Lower bounds from smaller clusters, for charges (+4, −2, −1, −1) of masses (2, 1.5, 1, 1)

Four point charges move in continuous three-dimensional space, with H = Σ pᵢ²/2mᵢ + Σᵢ<ⱼ qᵢqⱼ/rᵢⱼ and ħ = 1. Particles 1 to 4 have charges +4, −2, −1, −1 and masses 2, 1.5, 1, 1. E is the bottom of the spectrum, at zero total momentum, with identical particles symmetric in space. Labels such as 12 name groups of particles. Bound E by splitting H.

Bounds are rounded outwards (lower ones down, upper ones up). Gaps, and percentages of them, come from the printed numbers.

If H is split into pieces, E is at least the sum of their ground energies. An attraction −g/r with kinetic energy νk²/2, where the momentum k is conjugate to the separation, has the ground energy −g²/(2ν). An isolated pair has ν = 1/mᵢ + 1/mⱼ:
attracting pairs | g | ν | energy alone
12 | 8 | 7/6 | −192/7
13, 14 | 4 | 1.5 | −16/3

Drop the repulsions (23, 24, 34) and divide each particle's kinetic energy equally among its attractions. Rounded down, the pairs get ν₁₂ = 5/6; ν₁₃ = ν₁₄ = 7/6, so E ≥ −½[64/(5/6) + 2 × 16/(7/6)] ≥ −52.115. Better, particle 1 gives all to 12. Then ν₁₂ = 7/6; ν₁₃ = ν₁₄ = 1, and E ≥ −½[64/(7/6) + 2 × 16/1] ≥ −43.429.

At zero total momentum p₁ can be eliminated, and any combination Σcₙpₙ with cⱼ − cᵢ = 1 (and c₁ = 0) is conjugate to the separation of i and j. A semidefinite program picks
k₁₂ = p₂ + 0.347p₃ + 0.347p₄, ν₁₂ = 1.154
k₁₃ = 0.065p₂ + p₃ + 0.135p₄, ν₁₃ = 1.335
k₁₄ = 0.065p₂ + 0.135p₃ + p₄, ν₁₄ = 1.335
To three decimals, Σνk² is 1.165p₂² + 1.498p₃² + 1.498p₄² + 0.998p₂·p₃ + 0.998p₂·p₄ + 0.999p₃·p₄, and twice the kinetic energy is 1.167p₂² + 1.5p₃² + 1.5p₄² + p₂·p₃ + p₂·p₄ + p₃·p₄. Unrounded, the latter minus the former is positive semidefinite. So E ≥ −½[64/1.154 + 2 × 16/1.335] ≥ −39.715.

A triple can also keep part of a repulsion. Each takes a positive part of the kinetic form, which fixes its three ν (rounded here, with their shares of the isolated values; the rest of each is spent in triples that lack that pair). Its energy is at least inf (hφ)/φ for its Hamiltonian h and any φ > 0 (Barta). Here log φ is a polynomial of 255 terms in compactified distances, and Bernstein expansions verify the infimum. With optimized shares:
123 (and likewise 124): potential −4/r₁₂ − 2.64/r₁₃ + 2/r₂₃, with ν₁₂ = 0.5831 (50%), ν₁₃ = 0.7347 (49%), ν₂₃ = 0.6963 (42%). Its pair 12 alone would have −13.72, and the triple is above −14.2033.
134: potential −1.36/r₁₃ − 1.36/r₁₄ + 1/r₃₄, with ν₁₃ = 0.7118 (47%), ν₁₄ = 0.7118 (47%), ν₃₄ = 0.8748 (44%). Its pair 13 alone would have −1.299, and the triple is above −1.6118.
So E ≥ −2 × 14.2033 − 1.6118 ≥ −30.019.

From above, 200 correlated Gaussians give E ≤ −29.845, in ball arithmetic. Relative to that energy:
pieces | E ≥ | gap | seconds
pairs, equal shares | −52.115 | 75% | –
pairs, tuned shares | −43.429 | 46% | –
pairs, mixed momenta | −39.715 | 33% | 0.03
triples | −30.019 | 0.58% | 35
Thus −30.019 ≤ E ≤ −29.845, from the row for triples. Triples close 98% of the gap that pairs leave.

The rest is uncertified. The triples' own trial energies add up to −29.937, so up to about 47% of their gap comes from bounding them, and the rest from the splitting. With the repulsions dropped, the best triples would give about −39.5. In the Gaussian state the repulsion is 5.36 (23, 24) and 0.817 (34), or 63% of the pairs' gap of 9.870. Each triple's mean in that state exceeds its bound. The last column is the loss, relative to |E|, of the best splitting without that triple and its copies.
triple | mean | excess, over all copies | loss without it
123 (×2) | −14.1322 | 0.1422 | 26%
134 | −1.5811 | 0.0307 | 3.1%

The relaxations' optimal ⟨1/r⟩, beside the Gaussian state's:
pairs | coupling | pairs' optimum | triples' optimum | Gaussians
12 | −8 | 6.93 | 6.8 | 6.81
13, 14 | −4 | 3.00 | 1.5 | 1.43
23, 24 | +2 | dropped | 1.3 | 1.34
34 | +1 | dropped | 0.79 | 0.817